Three electrons on a ring with two barriers

Three electrons (ħ = m = 1) move in the continuum on a ring of circumference 8, with −4 ≤ x ≤ 4, in the potential v(x) = 0.2χ[−1.25, −0.75] + χ[0.5, 1.5], where χ is 1 on its interval and 0 elsewhere. They have the softened Coulomb repulsion w(r) = 2/√(r² + 0.0625) along the chord r = (8/π)|sin(πΔx/8)|. E is the lowest doublet without flux. What does a flux Φ of half a quantum do?

Bounds, including those on w and one-electron levels, are rounded outwards (lower ones down, upper ones up). Gaps come from the printed numbers.

The lowest one-electron levels are:
Φ | orbital | free wavenumber | energy to first order in v | certified at least
0 | 1 | 0 | 0 + 0.138 | 0.068
0 | 2, 3 | ±(1/4)π | 0.308 + 0.138 ± 0.100 | 0.343, 0.521
0 | 4, 5 | ±(1/2)π | 1.234 + 0.137 ± 0.091 | 1.275, 1.486
½ | 1, 2 | ±(1/8)π | 0.077 + 0.138 ± 0.122 | 0.090, 0.248
½ | 3, 4 | ±(3/8)π | 0.694 + 0.138 ± 0.099 | 0.731, 0.931
Dropping w gives E ≥ 2 × 0.068 + 0.343 = 0.479, and w ≥ w(8/π) ≥ 0.781 for each of three pairs raises that to 2.822.

A preliminary trial state gives E ≤ 4.13. Bazley's inequality w ≥ P[P(w + c)⁻¹P]⁻¹P − c holds for any projection P and shift c > 0. If P keeps the orbital products with energy under the cutoff 4.13 + 3c, all others stay at or above 4.13, and a finite matrix gives the bound. Projected singly, the pairs in the orbitals (1,1,2), even or odd under exchange, would trade means for harmonic means:
pair | number | ⟨w⟩ | 1/⟨1/(w + 0.5)⟩ − 0.5
(1,1) even | 1 | 2.137 | 1.456
(1,2) odd | 1.5 | 1.868 − 0.868 ≈ 1.000 | 0.944
(1,2) even | 0.5 | 1.868 + 0.868 ≈ 2.736 | 1.898
First order is about 0.479 + 2.137 + 1.5 × 1.000 + 0.5 × 2.736 ≈ 5.484. The cutoff 5.63 keeps 90 doublets and gives 4.116. The best trial state's main configurations in the first eight orbitals have these uncertified weights.
orbitals | energy | in that matrix's lowest state | in the best trial state
(1,1,2) | 2 × 0.068 + 0.343 = 0.479 | 0.5233 | 0.5145
(2,3,3) | 0.343 + 2 × 0.521 = 1.385 | 0.1414 | 0.1421
(1,2,3) | 0.068 + 0.343 + 0.521 = 0.932 | 0.1259 | 0.1258
(1,3,4) | 0.068 + 0.521 + 1.275 = 1.864 | 0.0584 | 0.0597
(1,2,5) | 0.068 + 0.343 + 1.486 = 1.897 | 0.0518 | 0.0529
(1,1,4) | 2 × 0.068 + 1.275 = 1.411 | 0.0347 | 0.0354
(2,3,5) | 0.343 + 0.521 + 1.486 = 2.350 | 0.0120 | 0.0127
all others | – | 0.0525 | 0.0569

Rayleigh–Ritz gives upper bounds, and gaps are relative to w's effect, 3.64.
c | cutoff | states | lower | upper | gap | time
0.5 | 5.63 | 90 | 4.116 | 4.127 | 0.30% | 60 ms
2 | 10.13 | 244 | 4.1209 | 4.1243 | 0.093% | 0.10 s
5 | 19.13 | 644 | 4.12252 | 4.12343 | 0.025% | 0.41 s
10 | 34.13 | 1596 | 4.12299 | 4.12321 | 0.0060% | 2.9 s
So 4.12299 ≤ E ≤ 4.12321. The trial state has ⟨Σw⟩ ≈ 3.14 and largest natural occupations 1.415, 0.946, 0.513, 0.075.

The same method encloses the other states.
state | bound without w | main orbitals and weight | lower | upper | minus E
lowest quartet at Φ = 0 | 0.932 | (1,2,3), 95% | 4.085992 | 4.086067 | [−0.037218, −0.036923]
lowest doublet at Φ = ½ | 0.428 | (1,1,2), 52% | 4.06842 | 4.06865 | [−0.05479, −0.05434]
lowest quartet at Φ = ½ | 1.069 | (1,2,3), 95% | 4.208061 | 4.208128 | [0.084851, 0.085138]
The flux lowers the ground state by between 0.017342 and 0.017647. The ground state is a quartet at Φ = 0 and a doublet at Φ = ½.

Other repulsions give:
w | ground state at Φ = 0 | at Φ = ½ | shift
0.2/√(r² + 0.0625) | doublet [0.95317, 0.95378] | doublet [0.90129, 0.90191] | [−0.05249, −0.05126]
0.5/√(r² + 0.0625) | doublet [1.5796, 1.5811] | doublet [1.5274, 1.5289] | [−0.0537, −0.0507]
1/√(r² + 0.0625) | doublet [2.4925, 2.4942] | doublet [2.4389, 2.4406] | [−0.0553, −0.0519]
3/√(r² + 0.0625) | quartet [5.60544, 5.60581] | doublet [5.60969, 5.61051] | [0.00388, 0.00507]